Casimir bounds for Cu₄Ni₂ as a doubly bridged pair of triangles

Sites 1, 5 are Ni²⁺ (s = 1); sites 2, 3, 4, 6 are Cu²⁺ (s = 1/2). H = Σ J Sᵢ·Sⱼ over 8 bonds (model values, cm⁻¹):
J = 60 on 2–5
J = 40 on 1–2, 1–3, 3–4, 4–5, 5–6
J = −20 on 2–3, 4–6
Bound E₀, the lowest of its 144 energies, by splitting H into solvable pieces.

Bounds are rounded outwards (lower ones down, upper ones up). Gaps, the slack and its shares come from the printed numbers.

If H is a sum of pieces, E₀ is at least the sum of their lowest eigenvalues. S(A) sums the spins on the sites A, so S(A)² = Σ s(s+1) + 2Σ Sᵢ·Sⱼ. Two such spins of sizes a and b, coupled to c (written a ⊗ b → c), have S(A)·S(B) = [c(c+1) − a(a+1) − b(b+1)]/2.

Minimizing each bond, E₀ ≥ −4×40×(1/2)×(1 + 1) − 2×20×(1/2)×(1/2) − 60×(1/2)×(1 + 1) − 40×(1/2)×(1/2 + 1) = −260. That would need S₂·S(1,5) = −2×1 = −2, below its minimum −1.5.

A star is a site with some of its neighbours. A linear program shares the couplings among stars:
  40 S₅·S(2,4,6) ≥ −40×1×(3/2 + 1) = −100
  20 S₂·S(1,5) ≥ −20×(1/2)×(2 + 1) = −30
  40 S₃·S(1,4) ≥ −40×(1/2)×(3/2 + 1) = −50
  20 S₁·S₂ ≥ −20×(1/2)×(1 + 1) = −20
  −20 S₂·S₃ ≥ −20×(1/2)×(1/2) = −5
  −20 S₄·S₆ ≥ −20×(1/2)×(1/2) = −5
Pairs in several pieces get their full J: 2×20 = 40 on 1–2; 40 + 20 = 60 on 2–5. So E₀ ≥ −100 − 30 − 50 − 20 − 5 − 5 = −210. Triangles such as S(1,2,3)² gain nothing. Bicliques such as S(2,4)·S(3,5) gain nothing.

S(A)², S(B)² and S(A)·S(B) commute, so mixed pieces are solvable too, bonded or not:
  −10 S₁·S(4,5,6) + 5 S(4,5,6)² is least at 1 ⊗ 1 → 2: −10×1 + 5×2 = 0
  10 S(1,5)·S(3,4) + 15 S(3,4)² is least at 2 ⊗ 1 → 1: 10×(−3) + 15×2 = 0
  40 S₂·S(1,5,6) + 5 S(1,5,6)² is least at 1/2 ⊗ 3/2 → 1: 40×(−1.25) + 5×3.75 = −31.25
  10 S(2,4,5,6)² ≥ 10×(1/2)×(3/2) = 7.5
  −20 S₂·S(3,4) + 5 S(3,4)² is least at 1/2 ⊗ 1 → 3/2: −20×0.5 + 5×2 = 0
  −50 S₆·S(2,4) ≥ −50×(1/2)×1 = −25
  30 S₁·S₃ ≥ −30×(1/2)×(1 + 1) = −30
  −10 S₂·S₆ ≥ −10×(1/2)×(1/2) = −2.5
  −10 S₃·S₅ ≥ −10×(1/2)×1 = −5
Pairs in several pieces get their full J: 30 + 10 = 40 on 1–3, 3–4; 10 − 10 = 0 on 1–4, 1–5, 1–6, 3–5; 20 − 20 = 0 on 2–4; 40 + 20 = 60 on 2–5; 40 + 20 − 10 − 50 = 0 on 2–6; 20 + 2×10 = 40 on 4–5, 5–6; 20 + 10 − 50 = −20 on 4–6. Subtract the squares' s(s+1) terms, 25×2 + 85×0.75 = 113.75. So E₀ ≥ −31.25 + 7.5 − 25 − 30 − 2.5 − 5 − 113.75 = −200.

Any state's mean energy bounds E₀ from above. A collinear state with 2, 3, 4, 6 down frustrates 3–4 and gives −30 − 4×20 − 2×5 + 10 = −110. In a coupled state Sᵢ acts as gᵢS(A) (projection theorem), with g = 1 at first. Joining A to B adds the energy K times the product S(A)·S(B), where K = Σ J gᵢgⱼ over the bonds between them:
  Align S(2,4,6) to 3/2: g = 1/3, inner bonds −20×0.25 = −5.
  S₁ with S₃, 1 ⊗ 1/2 → 1/2: product (0.75 − 2 − 0.75)/2 = −1, K = 40, energy −40; g scales by (2 − 1)/0.75 = 4/3 and −1/3.
  S(1,3) with S₅, 1/2 ⊗ 1 → 3/2: product (3.75 − 0.75 − 2)/2 = 0.5, K = 0, energy 0; g scales by (0.75 + 0.5)/3.75 = 1/3 and 2/3.
  S(1,3,5) with S(2,4,6), 3/2 ⊗ 3/2 → 0: product (0 − 3.75 − 3.75)/2 = −3.75, K = 40×(1/3)×(4/9) − 20×(−1/9)×(1/3) + 40×(−1/9)×(1/3) + 60×(1/3)×(2/3) + 2×40×(1/3)×(2/3) = 980/27, energy −1225/9.
So E₀ ≤ −5 − 40 − 1225/9 = −1630/9, with S = 0.

method | certified E₀ | relative gap to −186.50
8 bonds | ≥ −260.00 | 39%
+ 18 stars | ≥ −210.00 | 13%
+ 2 triangles | ≥ −210.00 | 13%
+ 1 biclique | ≥ −210.00 | 13%
9 pieces as above | ≥ −200.00 | 7.2%
best mixed pieces found (<0.1 s) | ≥ −190.29 | 2.0%
SDP, ⟨O†O⟩ ≥ 0 for O linear in the spins (15 moments, <0.1 s) | ≥ −277.82 | 49%
SDP, O quadratic (81 moments, <0.1 s) | ≥ −186.68 | 0.097%
collinear | ≤ −110.00 | 41%
coupled | ≤ −181.11 | 2.9%
diagonalization (blocks ≤ 13, <0.1 s) | −186.51 to −186.50 | 0

Uncertified ⟨Sᵢ·Sⱼ⟩ in the ground state (coupled state in brackets): −0.795 (−0.556) on 1–2, −0.997 (−1.000) on 1–3, 0.197 (0.139) on 2–3, −0.580 (−0.833) on 2–5, 0.062 (0.139) on 3–4, −0.949 (−0.833) on 4–5, 0.246 (0.250) on 4–6, −0.891 (−0.833) on 5–6. The last split's slack, −186.5 + 200 = 13.5, divides among its pieces by how far their means in that state (from unrounded correlations) exceed their minima:
piece | mean | minimum | share
−10 S₃·S₅ | 1.2 | −5 | 46%
−10 S₁·S(4,5,6) + 5 S(4,5,6)² | 3.64 | 0 | 27%
−50 S₆·S(2,4) | −23.5 | −25 | 11%
40 S₂·S(1,5,6) + 5 S(1,5,6)² | −30.14 | −31.25 | 8%
10 S(1,5)·S(3,4) + 15 S(3,4)² | 0.55 | 0 | 4%
−10 S₂·S₆ | −2.24 | −2.5 | 2%
−20 S₂·S(3,4) + 5 S(3,4)² | 0.11 | 0 | 1%
30 S₁·S₃ | −29.917 | −30 | 1%
10 S(2,4,5,6)² | 7.555 | 7.5 | <0.5%

Diagonalization finds S = 0 for the ground state. It puts other total spins, led by 1, above −170.06, so at least 16.44 cm⁻¹ higher.